Bazley's bounds for Hooke's atom

Two electrons in ℝ³ have H = ½(p₁² + p₂² + r₁² + r₂²) + V in oscillator units, with V = 8/r at distance r. In atomic units that is ω = 1/64. E is the second level with relative angular momentum 4 (a singlet) and an unexcited centre of mass.

Bounds are rounded outwards (lower ones down, upper ones up). Gaps and other percentages come from the printed numbers.

Write the state as f(r) times the free r⁴ exp(−r²/4). On f, H = 7 + K + V, and means ⟨…⟩ have the weight r¹⁰ exp(−r²/2). Here Krᵏ = k rᵏ − k(k + 9) rᵏ⁻², so Kr² = −22 + 2r² and Kr⁴ = −52r² + 4r⁴. ⟨Krᵏ⟩ = 0 and ⟨r⟩ = μ = (256/63)√(2/π) ≈ 3.242198 give ⟨r⁻¹⟩ = (1/10)μ, ⟨r²⟩ = 11, ⟨r³⟩ = 12μ, ⟨r⁴⟩ = 143, ⟨r⁵⟩ = 168μ, ⟨r⁶⟩ = 2145, ⟨r⁷⟩ = 2688μ, ⟨r⁸⟩ = 36465 and ⟨r⁹⟩ = 48384μ.

K has eigenfunctions f₀ = 1, f₁ = 1 − (1/11)r² and f₂ = 1 − (2/11)r² + (1/143)r⁴, at 0, 2 and 4, and ⟨f₁²⟩ = ⟨1 − (2/11)r² + (1/121)r⁴⟩ = 1 − 2 + 13/11 = 2/11 and ⟨f₂²⟩ = ⟨1 − (4/11)r² + (74/1573)r⁴ − (4/1573)r⁶ + (1/20449)r⁸⟩ = 1 − 4 + 74/11 − 60/11 + 255/143 = 8/143. If P projects on the first n, Schwarz's inequality gives Bazley's V ≥ P(PV⁻¹P)⁻¹P. K plus this smaller operator is an n × n matrix with all other levels untouched, so its levels are lower bounds. V⁻¹ = r/8 needs
⟨f₀|r|f₀⟩ = ⟨r⟩ = μ
⟨f₀|r|f₁⟩ = ⟨r − (1/11)r³⟩ = μ − (12/11)μ = −(1/11)μ
⟨f₁|r|f₁⟩ = ⟨r − (2/11)r³ + (1/121)r⁵⟩ = μ − (24/11)μ + (168/121)μ = (25/121)μ
⟨f₀|r|f₂⟩ = ⟨r − (2/11)r³ + (1/143)r⁵⟩ = μ − (24/11)μ + (168/143)μ = −(1/143)μ
⟨f₁|r|f₂⟩ = ⟨r − (3/11)r³ + (37/1573)r⁵ − (1/1573)r⁷⟩ = μ − (36/11)μ + (6216/1573)μ − (2688/1573)μ = −(47/1573)μ
⟨f₂|r|f₂⟩ = ⟨r − (4/11)r³ + (74/1573)r⁵ − (4/1573)r⁷ + (1/20449)r⁹⟩ = μ − (48/11)μ + (12432/1573)μ − (10752/1573)μ + (48384/20449)μ = (131/1859)μ.
Normalized, V⁻¹ ≈ [[0.4053, −0.08640, −0.01198], [−0.08640, 0.4605, −0.1201], [−0.01198, −0.1201, 0.5105]], which is inverted before rounding.
For n = 2, inverting and adding K gives [[2.570, 0.482], [0.482, 4.262]], with second eigenvalue 3.416 + √(0.846² + 0.482²) ≈ 4.390. Merging all its eigenvalues, 2.442 and 4.390, with the untouched 4, 6, … leaves E − 7 ≥ 4.000.
For n = 3, inverting and adding K gives [[2.5868, 0.5339, 0.1863], [0.5339, 4.4234, 0.5825], [0.1863, 0.5825, 6.1003]], with second eigenvalue 4.354 < 6, so E − 7 ≥ 4.353.

From above, ⟨1/r − (1/11)r⟩ = (1/10)μ − (1/11)μ = (1/110)μ and ⟨1/r − (2/11)r + (1/121)r³⟩ = (1/10)μ − (2/11)μ + (12/121)μ = (21/1210)μ give the Ritz matrix [[2.594, 0.553], [0.553, 4.476]], with second eigenvalue 3.535 + √(0.941² + 0.553²) ≈ 4.626. Here are the bounds on E − 7, with gaps relative to V's shift of this level, about 2.35.
n | lower | upper | gap
2 | 4.000 | 4.627 | 27%
3 | 4.3536 | 4.3565 | 0.12%
4 | 4.3543 | 4.3554 | 0.047%
8 | 4.354838 | 4.354897 | 0.0025%
16 | 4.3548803 | 4.3548830 | 0.00011%
32 | 4.354882438 | 4.354882537 | 4.2×10⁻⁶%
The last step divides the gap by 0.00011/(4.2×10⁻⁶) ≈ 26 ≈ 2^4.7, and 90% of the rest is the lower bound's, measured from the middle of the final enclosure. Even functions miss the cusp f′(0)/f(0) = 4/5. Inner projections and Rayleigh–Ritz on 6 powers of r, odd ones included (20 ms), give 4.3548825265 ≤ E − 7 ≤ 4.3548825277. Altogether 11.3548825265 ≤ E ≤ 11.3548825277.